Sturmian bounds for He₂H₃⁶⁺ as a piece of the face-centred cubic lattice

Nuclei 1–5, of charges 1, 1, 1, 2, 2, are fixed at (0,1,1), (1,0,1), (2,1,1), (3,1,0) and (3,2,1), in units of 0.8/√2. An electron in ℝ³, at distances r₁, …, r₅ from them, has H = −½Δ − 1/r₁ − 1/r₂ − 1/r₃ − 2/r₄ − 2/r₅ in atomic units. We enclose its ground energy E.

Bounds are rounded outwards (lower ones down, upper ones up), and the ratios Mv/v up for E's lower bound and down for its upper one. Gaps and percentages of −E come from the printed bounds.

The point group is C₁, and no two sites are equivalent. The table gives the distances Rᵢⱼ, the potential of the other charges Zⱼ, and ⟨H⟩ (rounded up) in each nucleus's own 1s orbital. Distances, overlaps and matrices are shown rounded, but used unrounded.
site | to 1 | to 2 | to 3 | to 4 | to 5 | Σ Zⱼ/Rᵢⱼ | 1s energy
1 | 0 | 0.8 | 1.13 | 1.79 | 1.79 | 4.37 | −4.04
2 | 0.8 | 0 | 0.8 | 1.39 | 1.6 | 5.19 | −4.43
3 | 1.13 | 0.8 | 0 | 0.8 | 0.8 | 7.13 | −5.16
4 | 1.79 | 1.39 | 0.8 | 0 | 0.8 | 5.03 | −6.62
5 | 1.79 | 1.6 | 0.8 | 0.8 | 0 | 4.93 | −6.53
Site 4 gives E ≤ −6.62, and merging all 7 units of charge gives E ≥ −24.5.

In the inner product of −½Δ + k²/2, k/rᵢ = Σₙ Pᵢₙ/n, where Pᵢₙ projects on the n² Sturmians of shell n about site i (hydrogen orbitals, all with exponent k). So H ≥ −k²/2 exactly when K = Σ ZᵢPᵢₙ/n is at most k (Birman–Schwinger). Past shell N, replacing 1/n by 1/(N+1) raises K and gives a lower bound on E, while replacing it by 0 gives an upper bound. As Σₙ Pᵢₙ = 1, either leaves a finite matrix.

For N = 1, K ≤ 3.5 + ½Σ ZᵢPᵢ₁, and that sum's nonzero eigenvalues are those of Mᵢⱼ = S(Rᵢⱼ)Zⱼ, with the overlap S(R) = (1+kR)e^(−kR). For a positive v, the top one lies between the least and greatest (Mv)ᵢ/vᵢ (Collatz–Wielandt). At k = 4.7, S(0.8) = 0.111, S(1.13) = 0.031, S(1.39) = 0.011, S(1.6) = 0.0046 and S(1.79) = 0.0021. Here are M and a v:
M | 1 | 2 | 3 | 4 | 5 | v | Mv/v
1 | 1 | 0.111 | 0.031 | 0.004 | 0.004 | 1 | 1.151
2 | 0.111 | 1 | 0.111 | 0.022 | 0.009 | 1 | 1.254
3 | 0.031 | 0.111 | 1 | 0.222 | 0.222 | 1 | 1.586
4 | 0.002 | 0.011 | 0.111 | 2 | 0.222 | 1 | 2.346
5 | 0.002 | 0.005 | 0.111 | 0.222 | 2 | 1 | 2.340
So K ≤ 3.5 + 2.346/2 ≤ 4.7, and E ≥ −11.045.
For the upper bound, K ≥ Σ ZᵢPᵢ₁. At k = 2.9, S(0.8) = 0.326, S(1.13) = 0.161, S(1.39) = 0.090, S(1.6) = 0.054 and S(1.79) = 0.035. Here are M and a v:
M | 1 | 2 | 3 | 4 | 5 | v | Mv/v
1 | 1 | 0.326 | 0.161 | 0.069 | 0.069 | 1 | 3.424
2 | 0.326 | 1 | 0.326 | 0.180 | 0.109 | 2 | 2.991
3 | 0.161 | 0.326 | 1 | 0.653 | 0.653 | 5 | 2.989
4 | 0.035 | 0.090 | 0.326 | 2 | 0.653 | 7 | 2.916
5 | 0.035 | 0.054 | 0.326 | 0.653 | 2 | 7 | 2.906
So K reaches 2.906 ≥ 2.9, and E ≤ −4.205.

More shells, with k tuned, give these bounds in interval arithmetic.
N | functions | tail 7/(N+1) | lower | upper | gap/(−E) | time
1 | 5 | 7/2 | −10.8 | −4.2 | 87% | 30 ms
2 | 25 | 7/3 | −8.41 | −6.04 | 31% | 20 ms
3 | 70 | 7/4 | −7.88 | −6.92 | 13% | 40 ms
4 | 150 | 7/5 | −7.73 | −7.31 | 5.5% | 60 ms
6 | 455 | 1 | −7.65 | −7.54 | 1.4% | 0.2 s
8 | 1020 | 7/9 | −7.632 | −7.589 | 0.57% | 1.0 s
10 | 1925 | 7/11 | −7.625 | −7.602 | 0.30% | 4.4 s
From N = 6 to 10 the gap falls like N^−3.1. The upper bound passes site 4's −6.62 by N = 3. An uncertified Ritz calculation in 269 Gaussians gives −7.616.

A cut only misprices the weight beyond it. Here, uncertified, are the N = 10 trial state's weights ⟨Pᵢₙ⟩ in percent, the Gaussians' ⟨1/rᵢ⟩ = −∂E/∂Zᵢ, and the same derivative of the N = 2 lower bound.
site | n=1 | 2 | 3 | 4 | 5 | 6 | n>6 | ⟨1/rᵢ⟩ | at N=2
1 | 0.6 | 4.6 | 17.2 | 30.9 | 24.8 | 9.2 | 12.7 | 0.648 | 1.08
2 | 2.7 | 12.7 | 29.8 | 30.8 | 12.5 | 4.4 | 7.1 | 0.817 | 1.11
3 | 30.3 | 43.7 | 19.8 | 2.3 | 1.4 | 0.7 | 1.8 | 1.60 | 1.63
4 | 46.8 | 36.4 | 13.1 | 1.4 | 0.9 | 0.4 | 1.0 | 1.88 | 2.33
5 | 43.4 | 36.9 | 15.4 | 1.9 | 0.9 | 0.4 | 1.1 | 1.82 | 2.31
So ⟨−½Δ⟩ ≈ −7.616 + 0.648 + 0.817 + 1.60 + 2×1.88 + 2×1.82 ≈ 2.8. Cutting only some sites from 6 shells to 2 drops the lower bound from −7.649 to −7.946 for {1} (3.9% of −E), −7.847 for {2} (2.6%), −7.694 for {5} (0.59%), −7.690 for {4} (0.54%) and −7.682 for {3} (0.43%).

Taking one nucleus away, with the others fixed, releases its repulsion less the rise in E:
removed | N | new E | repulsion lost | net energy released
1 | 10 | [−6.989, −6.972] | [4.369, 4.370] | [3.716, 3.757]
2 | 11 | [−6.839, −6.824] | [5.193, 5.194] | [4.392, 4.431]
3 | 8 | [−6.169, −6.120] | [7.133, 7.134] | [5.628, 5.701]
4 | 10 | [−4.733, −4.717] | [10.061, 10.062] | [7.153, 7.193]
5 | 8 | [−4.842, −4.817] | [9.868, 9.869] | [7.060, 7.109]
Losing nucleus 4 provably releases most among these.